Spin conditions in density-matrix bounds: the butadiynyl radical (HCCCC), (5e, 5o)

The model geometry is planar Cs, with these bond lengths in Å: C1–C2 1.23; C2–C3 1.34; C3–C4 1.28; C1–H 1.07. Angles: C2–C1–H 180°, C1–C2–C3 180°, C4–C3–C2 168°. H is the Coulomb Hamiltonian of 5 electrons in the 5 natural orbitals of a ²A′ CASSCF/cc-pVDZ solution, with 10 inner orbitals (10 a′) kept full. This finite model is defined by its integrals in double precision, and its lower bounds say nothing about the continuum.

Orbitals (Cs labels; main atomic weights):
1 (a″): π(C–C); C3 2p 35%, C2 2p 34%, C1 2p 18%
2 (a″): π(C1–C2, C3–C4); C1 2p 35%, C4 2p 28%, C3 2p 23%
3 (a′): in-plane π(C3–C4); C3 2p 50%, C4 2p 34%
4 (a″): π*(C1–C2, C3–C4); C4 2p 38%, C1 2p 30%, C2 2p 19%
5 (a″): π*(C–C); C2 2p 33%, C3 2p 30%, C4 2p 20%

The determinant Φ with occupations |22100⟩ and unpaired spins up lies at −151.8257 hartree. E is H's lowest doublet eigenvalue, in millihartree (mEh) from there, and −E will be called the correlation energy. How much does each way of imposing the spin tighten the lower bound, and can the bounds order the doublet and the quartet of this H?

Energy bounds are rounded outwards (lower ones down, upper ones up). The gaps and percentages that follow come from the printed numbers, and are rounded up where marked ≤.

⟨H⟩ is linear in the one- and two-electron density matrices (the moments), so its minimum under conditions that every state obeys is a lower bound, here certified in interval arithmetic. The minimizing moments are called the optimum. With annihilators a, occupations n = a†a and their total N, ⟨B†B⟩ ≥ 0 for any linear combination B of monomials aa (D), a†a† (Q) or a†a (G). For aaa (T1) or a†aa (T2), the three-electron terms cancel in ⟨B†B + BB†⟩ ≥ 0. T2′ is ⟨B†B + CC†⟩ ≥ 0, where C is of type a†aa and B adds single annihilators to it.

Full CI (35 ²A′ functions) gives a state Ψ with the leading weights |22100⟩ 0.933, |20120⟩ 0.027, |11111⟩ 0.026, |02120⟩ 0.0059, |02102⟩ 0.0040, |20102⟩ 0.0034 and occupations 1.952, 1.912, 1.000, 0.093, 0.043. Ψ proves E ≤ −50.584 and is numerically exact, so a lower bound's gap to that is its own slack. The lowest quartet (⁴A′, led by |21110⟩ 0.876, |12101⟩ 0.067) is at most 111.971 and the lowest sextet (⁶A′, led by |11111⟩ 1.00) is at most 468.4.

With only ⟨X(N − 5)⟩ = 0, for X = 1 or a†a, every spin is admitted. ⟨X(S_z − 1/2)⟩ = 0 admits every S ≥ 1/2. ⟨S²⟩ = 3/4 can also be put on spin-averaged moments. One can also fix ⟨S²⟩ together with any S_z of the doublet. In the top component, S_z = 1/2, which is Ψ's and has 3 ↑ and 2 ↓ electrons, ⟨S₋S₊⟩ = 3/4 − 1/2×3/2 = 0, so ⟨XS₊⟩ = 0 as well.

Lower bounds on E, with gaps over the correlation energy:
imposed | moments | DQG | DQG+T1 | DQG+T1+T2′ | seconds | ⟨S²⟩ at DQG
no spin | 118 | −54.42 (7.6%) | −51.409 (1.6%) | −50.622 (0.075%) | 0.05/0.07/0.3 | 0.84
S², averaged | 118 | −54.26 (7.3%) | −51.243 (1.3%) | −50.619 (0.069%) | 0.05/0.07/0.3 | 0.75
S_z = 1/2 alone | 273 | −52.61 (4.0%) | −50.707 (0.24%) | −50.586 (≤ 0.0040%) | 0.1/0.2/1.1 | 0.75
S², S_z = 1/2, S₊ | 273 | −52.556 (3.9%) | −50.698 (0.23%) | −50.585 (≤ 0.0020%) | 0.1/0.2/1 | 0.75

The top component closes 46% of the averaged DQG gap. In a true doublet, the projection theorem gives that component's n↑, n↓ = n/2 ± 2/3 ⟨s·S⟩ for an orbital with occupation n and spin s. At the DQG optima (uncertified):
orbital | n↑, n↓ in Ψ | top component | averaged n | averaged ⟨s·S⟩ | implied n↑, n↓
1 | 0.976, 0.976 | 0.975, 0.974 | 1.947 | −0.016 | 0.963, 0.984
2 | 0.956, 0.956 | 0.956, 0.948 | 1.888 | 0.010 | 0.951, 0.937
3 | 1.000, 0.000 | 1.000, 0.009 | 1.022 | 0.739 | 1.004, 0.018
4 | 0.047, 0.047 | 0.047, 0.045 | 0.095 | 0.016 | 0.058, 0.037
5 | 0.021, 0.021 | 0.023, 0.023 | 0.048 | 0.001 | 0.025, 0.023
No doublet has n₃↑ = 1.004.

Even in the top component, the DQG optimum violates T1, for example on orbitals 1 [π(C–C)], 2 [π(C1–C2, C3–C4)] and 4 [π*(C1–C2, C3–C4)]. Take B₁ = a₄↑a₂↓a₁↑ and B₂ = a₄↓a₂↑a₁↑ (braces are anticommutators).
rounded mean of | Ψ | DQG
{B₁†, B₁} = n₁↑n₂↓n₄↑ + (1−n₁↑)(1−n₂↓)(1−n₄↑) = 1 − n₁↑ − n₂↓ − n₄↑ + n₁↑n₂↓ + n₁↑n₄↑ + n₂↓n₄↑ | 0.008 | 0.002
{B₂†, B₂} = n₁↑n₂↑n₄↓ + (1−n₁↑)(1−n₂↑)(1−n₄↓) | 0.002 | 0.000
{B₁†, B₂} = [n₁↑ + (1−n₁↑)]a†₂↓a†₄↑a₄↓a₂↑ = a†₂↓a†₄↑a₄↓a₂↑ | 0.004 | 0.006
In the last column B₂ has a mean square of about zero, which by Cauchy–Schwarz leaves no room for such a cross term. For B = B₁ − B₂, ⟨B†B + BB†⟩ = 0.002 + 0.000 − 2×0.006 = −0.010, against 0.002 in Ψ. Alone, this 2×2 block gives E ≥ −52.217, closing 17% of the gap.

There too, the DQG optimum violates T2, for example on orbitals 2 [π(C1–C2, C3–C4)], 4 [π*(C1–C2, C3–C4)] and 5 [π*(C–C)]. Take B₁ = a†₂↓a₅↑a₂↑ and B₂ = a†₄↓a₅↑a₄↑.
rounded mean of | Ψ | DQG
{B₁†, B₁} = n₂↑(1−n₂↓)n₅↑ + (1−n₂↑)n₂↓(1−n₅↑) = n₂↓ − n₂↑n₂↓ + n₂↑n₅↑ − n₂↓n₅↑ | 0.008 | 0.002
{B₂†, B₂} = n₄↑(1−n₄↓)n₅↑ + (1−n₄↑)n₄↓(1−n₅↑) | 0.002 | 0.000
{B₁†, B₂} = [n₅↑ + (1−n₅↑)]a†₂↑a†₄↓a₄↑a₂↓ = a†₂↑a†₄↓a₄↑a₂↓ | 0.004 | 0.006
In the last column B₂ has a mean square of about zero, which by Cauchy–Schwarz leaves no room for such a cross term. For B = B₁ − B₂, ⟨B†B + BB†⟩ = 0.002 + 0.000 − 2×0.006 = −0.010, against 0.002 in Ψ. Alone, this 2×2 block gives E ≥ −52.246, closing 16% of the gap.

With averaged moments, the DQG optimum violates T1, for example on orbitals 2 [π(C1–C2, C3–C4)], 3 [in-plane π(C3–C4)] and 4 [π*(C1–C2, C3–C4)]. Take B₁ = a₄↑a₃↓a₂↑ and B₂ = a₄↓a₃↑a₂↑.
rounded mean of | averaged Ψ | DQG
{B₁†, B₁} = n₂↑n₃↓n₄↑ + (1−n₂↑)(1−n₃↓)(1−n₄↑) = 1 − n₂↑ − n₃↓ − n₄↑ + n₂↑n₃↓ + n₂↑n₄↑ + n₃↓n₄↑ | 0.013 | 0.007
{B₂†, B₂} = n₂↑n₃↑n₄↓ + (1−n₂↑)(1−n₃↑)(1−n₄↓) | 0.009 | 0.001
{B₁†, B₂} = [n₂↑ + (1−n₂↑)]a†₃↓a†₄↑a₄↓a₃↑ = a†₃↓a†₄↑a₄↓a₃↑ | 0.000 | 0.010
In the last column the cross term's size exceeds the Cauchy–Schwarz limit √(0.007×0.001) = 0.003. For B = B₁ − B₂, ⟨B†B + BB†⟩ = 0.007 + 0.001 − 2×0.010 = −0.012, against 0.022 in the averaged Ψ.

The quartet is bounded with averaged moments and ⟨S²⟩ = 15/4. With the top component's bounds and the two trial energies, that encloses its height above the doublet.
conditions | quartet ≥ | at least | at most
DQG | 101.46 | 101.46 − (−50.584) = 152.044 | 111.971 − (−52.556) = 164.527
DQG+T1 | 110.478 | 110.478 − (−50.584) = 161.062 | 111.971 − (−50.698) = 162.669
DQG+T1+T2′ | 111.307 | 111.307 − (−50.584) = 161.891 | 111.971 − (−50.585) = 162.556
DQG proves that the doublet is the lower of the two in these orbitals, and the last rung pins the splitting to a width of 0.665, or 0.41% of the trial energies' difference.